Anticommutation bounds for the Kitaev model in a field on an 11-site fragment of the triangular lattice

With Pauli matrices X, Y, Z on 11 sites, H is the sum of
−2XᵢXⱼ on i–j = 3–8, 4–5, 6–7, 9–11
−YᵢYⱼ on i–j = 1–5, 2–8, 3–4, 6–9
−2ZᵢZⱼ on i–j = 1–4, 2–3, 5–6, 7–9, 8–10
−2Zᵢ on every site
Bound its lowest eigenvalue E₀.

Bounds, including those on the stars' eigenvalues, are rounded outwards (lower ones down, upper ones up). Percentages come from the printed bounds.

The 24 terms alone give E₀ ≥ −20×2 − 4×1 = −44. If strings P anticommute in pairs, (Σ cP)² = Σ c². Split H into such groups, and add up their minima:
  −2X₃X₈ − Y₂Y₈ − 2Z₂Z₃ ≥ −3
  −2X₄X₅ − Y₁Y₅ − 2Z₁Z₄ ≥ −3
  −2X₆X₇ − 2Z₇ ≥ −√8
  −2X₉X₁₁ − Y₆Y₉ − 2Z₇Z₉ ≥ −3
  −Y₃Y₄ − 2Z₃ ≥ −√5
  the 11 terms left, one by one, ≥ −22
So E₀ ≥ −3×3 − √8 − √5 − 11×2 ≥ −36.065.

Halving some terms between two groups does better:
  −X₃X₈ − 0.5Y₂Y₈ − 2Z₂Z₃ ≥ −√5.25
  −X₃X₈ − 0.5Y₃Y₄ − 2Z₃ ≥ −√5.25
  −X₄X₅ − 0.5Y₁Y₅ − 2Z₅ ≥ −√5.25
  −X₄X₅ − 0.5Y₃Y₄ − 2Z₁Z₄ ≥ −√5.25
  −X₆X₇ − 2Z₆ ≥ −√5
  −X₆X₇ − 2Z₇ ≥ −√5
  −X₉X₁₁ − 0.5Y₆Y₉ − 2Z₇Z₉ ≥ −√5.25
  −X₉X₁₁ − 0.5Y₆Y₉ − 2Z₉ ≥ −√5.25
  −0.5Y₁Y₅ − 2Z₅Z₆ ≥ −√4.25
  −0.5Y₂Y₈ − 2Z₂ ≥ −√4.25
  the 6 terms left, one by one, ≥ −12
So E₀ ≥ −6×√5.25 − 2×√5 − 2×√4.25 − 6×2 ≥ −34.343.

Or split H into stars, each with the field on a site and half of each of its bonds. Their lowest eigenvalues are at least −3.042 for {1,2}, −3.202 for {3,4,5,6,8,9}, −3.163 for {7}, −3 for {10} and −2.237 for {11}, so E₀ ≥ −33.696.

From above, take a stabilizer state with Z₁ = Z₂ = Z₃ = Z₄ = Z₅ = Z₆ = Z₇ = Z₈ = Z₉ = Z₁₀ = Z₁₁ = +1. Then Z₁Z₄ = Z₁·Z₄ = +1, Z₂Z₃ = Z₂·Z₃ = +1, Z₅Z₆ = Z₅·Z₆ = +1, Z₇Z₉ = Z₇·Z₉ = +1 and Z₈Z₁₀ = Z₈·Z₁₀ = +1. The other 8 terms average 0, as each anticommutes with one of these (X₃X₈ with Z₃, X₄X₅ with Z₄, X₆X₇ with Z₆, X₉X₁₁ with Z₉, Y₁Y₅ with Z₁, Y₂Y₈ with Z₂, Y₃Y₄ with Z₃, Y₆Y₉ with Z₆). So E₀ ≤ −16×2 = −32.

A Lanczos vector on 2048 states certifies E₀ ≤ −33.30878. Relative to that upper bound, the groups are 3.1% off, the stars 1.2% and the stabilizer state 3.9%. A moment bound minimizes ⟨H⟩ requiring only ⟨O†O⟩ ≥ 0, for O in the span of 1 and:
  the 33 single Paulis (108 moments after symmetry): E₀ ≥ −34.201, 2.7% off
  the 24 terms, knowing only which anticommute (Lovász): E₀ ≥ −33.520, 0.63% off
  the terms, with their true products (248 moments): E₀ ≥ −33.371, 0.19% off
  + all strings on a site or bond (1206 moments, 0.8 s): E₀ ≥ −33.3089, <0.001% off
  + products of touching terms (1583 moments, 2 s): E₀ ≥ −33.3088, <0.001% off

Uncertified means of each type of term:
term | Lovász | last relaxation | a ground state
XX | 0.296 | 0.262 | 0.262
YY | 0.149 | 0.119 | 0.119
ZZ | 0.947 | 0.942 | 0.942
Z | 0.959 | 0.969 | 0.969